Local energies for the Bose–Hubbard model on a ring of eight sites

The bonds ⟨ij⟩ are 1–2, 1–8, 2–3, 3–4, 4–5, 5–6, 6–7, 7–8. N bosons have H = −Σ t(bᵢ†bⱼ + bⱼ†bᵢ) + Σ U nᵢ(nᵢ − 1)/2. Enclose the lowest eigenvalue E₀ for
  (a) N = 2; t = 1; U = 2
  (b) N = 2; t = 1; U = −2
  (c) N = 2; t = 2; U = −1

Bounds are rounded outwards (lower ones down, upper ones up). Percentages come from the rounded numbers as printed.

(a) Use the symmetric wavefunction ψ of the N positions, labelled by the sites' occupations. A hop from a site with n bosons then carries a factor n. No off-diagonal element is positive, so by Perron–Frobenius some ground state is nonnegative and has every symmetry. Up to the site permutations (1 2 3 4 5 6 7 8) and (1 3)(4 8)(5 7), the amplitudes (with their weights) are ψ₁ on 20000000 (8), ψ₂ on 11000000 (16), ψ₃ on 10100000 (16), ψ₄ on 10010000 (16), ψ₅ on 10001000 (8). The weight w counts the configurations that share an amplitude, times N!/Π nᵢ!. H is symmetric for the squared norm Σ wψ², and ⟨H⟩ = Σ wψ(Hψ)/Σ wψ². On the amplitudes, H acts as
  (Hψ)₁ = 2ψ₁ − 4ψ₂
  (Hψ)₂ = −2ψ₁ − 2ψ₃
  (Hψ)₃ = −2ψ₂ − 2ψ₄
  (Hψ)₄ = −2ψ₃ − 2ψ₅
  (Hψ)₅ = −4ψ₄
The row sums are −2, −4, −4, −4, −4, so E₀ ≥ −4 (Gershgorin).

For any positive ψ, the lowest level is a weighted average of the entry-by-entry ratios Hψ/ψ, as the overlap of ψ with that nonnegative ground state shows. So the least ratio is a lower bound (Barta), while ⟨H⟩ is an upper bound. ψ = (9, 13, 16, 18, 19) gives Hψ = (−34, −50, −62, −70, −72), with ratios of about −3.78, −3.85, −3.875, −3.89, −3.79. The least gives E₀ ≥ −35/9 ≥ −3.8889, and ⟨H⟩ = (−2448 − 10400 − 15872 − 20160 − 10944)/(648 + 2704 + 4096 + 5184 + 2888) = −3739/970 ≤ −3.8546.

ψ = (39, 57, 71, 80, 83) gives Hψ = (−150, −220, −274, −308, −320), with ratios of about −3.85, −3.86, −3.86, −3.85, −3.86. The least gives E₀ ≥ −220/57 ≥ −3.8597, and ⟨H⟩ = (−46800 − 200640 − 311264 − 394240 − 212480)/(12168 + 51984 + 80656 + 102400 + 55112) ≤ −3.8549.

Hence −3.8597 ≤ E₀ ≤ −3.8549, a gap of 0.12% of the trial energy's depth below the best unsymmetrized configuration (at 0). Numerically (uncertified) E₀ ≈ −3.85494, so the lower bound has over 99% of the slack.

(b) Now
  (Hψ)₁ = −2ψ₁ − 4ψ₂
  (Hψ)₂ = −2ψ₁ − 2ψ₃
  (Hψ)₃ = −2ψ₂ − 2ψ₄
  (Hψ)₄ = −2ψ₃ − 2ψ₅
  (Hψ)₅ = −4ψ₄
The row sums are −6, −4, −4, −4, −4, so E₀ ≥ −6.

ψ = (6, 4, 3, 3, 3) gives Hψ = (−28, −18, −14, −12, −12), with ratios of about −4.67, −4.5, −4.67, −4, −4. The least gives E₀ ≥ −14/3 ≥ −4.6667, and ⟨H⟩ = (−1344 − 1152 − 672 − 576 − 288)/(288 + 256 + 144 + 144 + 72) = −504/113 ≤ −4.4601.

ψ = (11, 7, 5, 4, 4) gives Hψ = (−50, −32, −22, −18, −16), with ratios of about −4.55, −4.57, −4.4, −4.5, −4. The least gives E₀ ≥ −32/7 ≥ −4.5715, and ⟨H⟩ = (−4400 − 3584 − 1760 − 1152 − 512)/(968 + 784 + 400 + 256 + 128) = −1426/317 ≤ −4.4984.

ψ = (86, 54, 36, 27, 24) gives Hψ = (−388, −244, −162, −120, −108), with ratios of about −4.51, −4.52, −4.5, −4.44, −4.5. The least gives E₀ ≥ −122/27 ≥ −4.5186, and ⟨H⟩ = (−266944 − 210816 − 93312 − 51840 − 20736)/(59168 + 46656 + 20736 + 11664 + 4608) = −356/79 ≤ −4.5063.

Hence −4.5186 ≤ E₀ ≤ −4.5063, a gap of 0.49% of the trial energy's depth below the best unsymmetrized configuration (at −2). Numerically E₀ ≈ −4.5065, so the lower bound has 98% of the slack.

(c) Now
  (Hψ)₁ = −ψ₁ − 8ψ₂
  (Hψ)₂ = −4ψ₁ − 4ψ₃
  (Hψ)₃ = −4ψ₂ − 4ψ₄
  (Hψ)₄ = −4ψ₃ − 4ψ₅
  (Hψ)₅ = −8ψ₄
The row sums are −9, −8, −8, −8, −8, so E₀ ≥ −9.

ψ = (20, 18, 17, 17, 17) gives Hψ = (−164, −148, −140, −136, −136), with ratios of about −8.2, −8.22, −8.24, −8, −8. The least gives E₀ ≥ −140/17 ≥ −8.2353, and ⟨H⟩ = (−26240 − 42624 − 38080 − 36992 − 18496)/(3200 + 5184 + 4624 + 4624 + 2312) = −2256/277 ≤ −8.1444.

ψ = (66, 59, 54, 51, 50) gives Hψ = (−538, −480, −440, −416, −408), with ratios of about −8.15, −8.14, −8.15, −8.16, −8.16. The least gives E₀ ≥ −8.16, and ⟨H⟩ = (−284064 − 453120 − 380160 − 339456 − 163200)/(34848 + 55696 + 46656 + 41616 + 20000) ≤ −8.1482.

Hence −8.16 ≤ E₀ ≤ −8.1482, a gap of 0.17% of the trial energy's depth below the best unsymmetrized configuration (at −1). Numerically E₀ ≈ −8.1483, so the lower bound has over 99% of the slack.